Ground-state phase diagram of the hard-core lattice gas on the trellis lattice

The infinite trellis lattice has sites (0,0), (0,1), repeated with periods (2,0) and (1,2), with metric R² = x² + 3y². Each site has an occupation n = 0 or 1, and H = Σ V nᵢnⱼ − Σ μ nᵢ, counting each pair once, with couplings labelled by symmetry class. No two particles may form a pair of class 1, 2 or 2′.

class | R² | example | pairs per site
1 | 3 | (0,0) to (0,1) | 1/2
2 | 4 | (1,−1) to (0,0) | 1
2′ | 4 | (0,0) to (2,0) | 1
3 | 7 | (0,0) to (2,1) | 1
4 | 12 | (3,−1) to (0,0) | 1

Bound the ground-state energy per site, E₀, for all real V₃, V₄ and μ.

With spatial averages θ = ⟨n⟩ and P = ⟨nᵢnⱼ⟩, the energy per site is E = −μθ + V₃P₃ + V₄P₄. An inequality that holds in every state of a small cluster can be averaged over all the cluster's symmetry images. That makes it a linear constraint on these moments in any configuration, periodic or not. Below, a, b, c, … are the values on a cluster's sites, in order, and brackets give the classes of their pairs.

On the pair a (3,−1), b (0,0) [in class 4], L₁ = ⟨a(1−b)⟩ = θ − P₄ ≥ 0.
On the 4-site cluster a (0,1), b (−2,0), c (1,−1), d (2,0) [cd excluded; ab, da in class 3; bc in 4], one of a = b, b = c, c ≠ d, d = a must fail. Their failure rates obey 2(2θ − 2P₃) + (2θ − 2P₄) + (1 − 2θ) ≥ 1, or L₂ = 2θ − 2P₃ − P₄ ≥ 0.
On the rhombus a (−1,−1), b (1,−1), c (0,0), d (2,0) [ab, ac, bc, bd, cd excluded; ad in 4], the integer N = a+b+c+d has ⟨N⟩ = 4θ and ⟨N²⟩ = 4θ + 2P₄, so (N−1)(N−2) ≥ 0 gives L₃ = 1 − 4θ + P₄ ≥ 0.
On the rectangle a (0,0), b (2,0), c (0,1), d (2,1) [ab, ac, bd, cd excluded; ad, bc in 3], N = a+b+c+d has ⟨N⟩ = 4θ and ⟨N²⟩ = 4θ + 4P₃, so (N−1)(N−2) ≥ 0 gives L₄ = 1 − 4θ + 2P₃ ≥ 0.
On a (−2,0), b (0,0), c (2,0), d (−2,1), e (0,1), f (2,1), g (1,2), add these lines, whose means follow the arrows:
  2g + d − (a + b + c + e + f) → −2θ
  3bd + ae + bf + ce → 6P₃
  −4dg → −4P₄
  2cg − 2bg → 0, in a further class 5, with R² = 13
  ac − df → 0, in a further class 6, with R² = 16
  af − cd → 0, in a further class 7, with R² = 19
Over 25 allowed states the least sum is −1, so L₅ = 1 − 2θ + 6P₃ − 4P₄ ≥ 0.

These, with the obvious P₃ ≥ 0 and P₄ ≥ 0, enclose a polytope with 6 vertices. As E is linear, its least value at a vertex bounds E₀ from below.

vertex | k with Lₖ = 0 | θ | P₃ | P₄ | E
I | 1, 2 | 0 | 0 | 0 | 0
II | 3, 4 | 1/4 | 0 | 0 | −μ/4
III | 1, 2, 3, 4, 5 | 1/3 | 1/6 | 1/3 | (V₃ + 2V₄ − 2μ)/6
IV | 2, 3 | 1/4 | 1/4 | 0 | (V₃ − μ)/4
V | 4, 5 | 1/4 | 0 | 1/8 | (V₄ − 2μ)/8
VI | 1, 5 | 1/6 | 0 | 1/6 | (V₄ − μ)/6

Periodic structures realize these:
I: the empty lattice.
II: particles only where 2x − y ≡ 3 mod 8 (4-site cell).
III: particles only where 2x − y ≡ 0, 1 mod 6 (6-site cell).
IV: particles only at (0,0), (2,1), with periods (4,0), (2,4) (8-site cell).
V: particles only where 2x − y ≡ 0, 7 mod 16 (8-site cell).
VI: particles only where x + 3y ≡ 0 mod 6 (12-site cell).

As all 6 are realized, the bound is always exact. A realized vertex is a ground state wherever no adjacent vertex (in brackets) is lower:
I: μ ≤ 0 (II), V₃ + 2V₄ ≥ 2μ (III), V₃ ≥ μ (IV), V₄ ≥ μ (VI).
II: μ ≥ 0 (I), 2V₃ + 4V₄ ≥ μ (III), V₃ ≥ 0 (IV), V₄ ≥ 0 (V).
III: 2μ ≥ V₃ + 2V₄ (I), μ ≥ 2V₃ + 4V₄ (II), V₃ + μ ≥ 4V₄ (IV), 2μ ≥ 4V₃ + 5V₄ (V), μ ≥ V₃ + V₄ (VI).
IV: μ ≥ V₃ (I), V₃ ≤ 0 (II), 4V₄ ≥ V₃ + μ (III).
V: V₄ ≤ 0 (II), 4V₃ + 5V₄ ≥ 2μ (III), V₄ + 2μ ≥ 0 (VI).
VI: μ ≥ V₄ (I), V₃ + V₄ ≥ μ (III), V₄ + 2μ ≤ 0 (V).

The last table starts from the box in which each moment has its own range, and admits the Lₖ by cluster size. It counts the region's vertices and those that a structure realizes. The searches whose results were kept took 0.1 s, with candidate clusters and inequalities already listed.

inequalities | vertices | realized | relative volume
none | 8 | 1 | 203
up to 2 sites | 6 | 1 | 102
up to 4 sites | 5 | 4 | 1.06
up to 7 sites | 6 | 6 | 1.00